Closed-form bounds for a C₁₄H₁₄ non-Kekulé diradical with one hexagon in the Hubbard model

The molecule is C₁₄H₁₄, with the SMILES [CH2]C(=C)C1=CC([CH2])=CC(=CC=C)C1=C. Its 14 carbons, numbered in that order, have one π orbital each, and the 14 bonds are 1–2–3, 4–5–6–7, 8–9–10–11–12, 13–14, 2–4, 4–13, 6–8 and 9–13. The Hamiltonian is H = −t Σ hᵢⱼ + U Σ nᵢ↑nᵢ↓, where hᵢⱼ = Σσ (c†ᵢσ cⱼσ + h.c.) hops along a bond. Here t = 1 and U = 6, so energies are in units of t.

We bracket E₀, the lowest energy of this finite lattice model with 14 π electrons, from the bond graph and its spectrum. Working figures are rounded, while bounds come from interval arithmetic.

Bounds are rounded outwards (lower ones down, upper ones up), and working figures to the nearest. Gaps and percentages come from the printed bounds, and a percentage after “at least” is rounded down.

The graph is bipartite, with the seven atoms 1, 3, 4, 6, 9, 11 and 14 on one sublattice and seven on the other, so by Lieb's theorem the ground state has spin 0. Its adjacency matrix A has two zero eigenvalues, and the others are ±x, where y = x² solves y⁶ − 14y⁵ + 72y⁴ − 171y³ + 189y² − 83y + 8 = 0. So x = 2.3702, 1.7938, 1.6087, 1.2883, 0.8863 and 0.3622. Dropping the repulsion gives E₀ ≥ −2Σx ≥ −16.620.

Langer and Mattis's bound splits H − 21 by spin, into two copies of Tσ + 1.5Σsᵢ(nᵢσ − ½), where Tσ is one spin's hopping and sᵢ = 2nᵢ,−σ − 1 = ±1 is conserved. With s the diagonal matrix of those signs, each is at least −½tr√(A² + 2.25 − 1.5(As + sA)). Changing sign on one sublattice reverses only the last term, so by concavity it can be dropped:
E₀ ≥ 21 − tr√(A² + 2.25) ≈ 21 − 2(2.8050 + 2.3383 + 2.1995 + 1.9773 + 1.7423 + 1.5431) − 2×1.5 = −7.2110, and the certified bound is E₀ ≥ −7.212.

Counting closed walks avoids the eigenvalues. From tr A² = 28, Jensen's inequality gives E₀ ≥ 21 − 14√(2 + 2.25) ≥ −7.862. The graph has 14 bonds, 19 two-bond paths, 23 three-bond paths, five three-armed stars and one 6-cycle, so tr A⁴ = 2×14 + 4×19 = 104 and tr A⁶ = 2×14 + 12×19 + 6×23 + 12×5 + 12×1 = 466. The Gauss rule with these moments of y = x² has nodes at the roots of 56y² − 301y + 186, 0.7123 and 4.6627, with weights 9.4365 and 4.5635. It can only overestimate √(y + 2.25), whose fourth derivative is negative, so E₀ ≥ −7.240, which recovers 96% of the 0.650 that Jensen lost.

For upper bounds, let the two spins fill the negative levels of −A with opposite staggered potentials ±Δ. At Δ = 2.7, with ω = √(x² + Δ²), each eigenvalue ±x contributes −x²/ω to the hopping energy and Δ/ω to the total staggered moment.

x | eigenvalues | ω | x²/ω | Δ/ω
2.3702 | 2 | 3.5927 | 1.5637 | 0.7515
1.7938 | 2 | 3.2416 | 0.9926 | 0.8329
1.6087 | 2 | 3.1429 | 0.8234 | 0.8591
1.2883 | 2 | 2.9916 | 0.5548 | 0.9025
0.8863 | 2 | 2.8417 | 0.2764 | 0.9501
0.3622 | 2 | 2.7242 | 0.0482 | 0.9911
0.0000 | 2 | 2.7000 | 0.0000 | 1.0000

The hopping energy is −8.5182, and the moment per atom is m = 0.89817. Each atom's double occupancy is (1 − mᵢ²)/4, and uneven moments only lower the total, so this spin-density wave's repulsion is at most 21(1 − m²) ≈ 4.0591, and E₀ ≤ −4.459. A self-consistent unrestricted determinant reaches −4.495, with |n↑ − n↓| = 0.95 (1, 3, 7, 14), 0.94 (12), 0.89 (5, 8, 10, 11), 0.85 (4) and 0.84 (2, 6, 9, 13) on the atoms in brackets.

A product of singlets puts the six-electron ground state on the hexagon {4, 5, 6, 8, 9, 13} (at most −2.6485) and the two-electron one on 2–3 and 11–12 (3 − √13 = −0.6056 each), and leaves one electron on each of atoms 1, 7, 10 and 14. The other six bonds average to zero, so E₀ ≤ −3.859.

With the unrestricted determinant, −7.212 ≤ E₀ ≤ −4.495, a gap of 60% of that state's binding energy from separate atoms. A matrix-product state of bond dimension 200 reaches −5.664, so at least 43% of that gap is on the upper side. The ground state is also a trial state at any other U′, with energy E₀ + (U′ − 6)D, where D = Σ⟨nᵢ↑nᵢ↓⟩. Langer and Mattis's bound is −11.131 at U′ = 2.5 and −3.742 at U′ = 14, so (−3.742 + 5.664)/8 ≤ D ≤ (−5.664 + 11.131)/3.5. The mean double occupancy D/14 therefore lies between 0.017 and 0.112.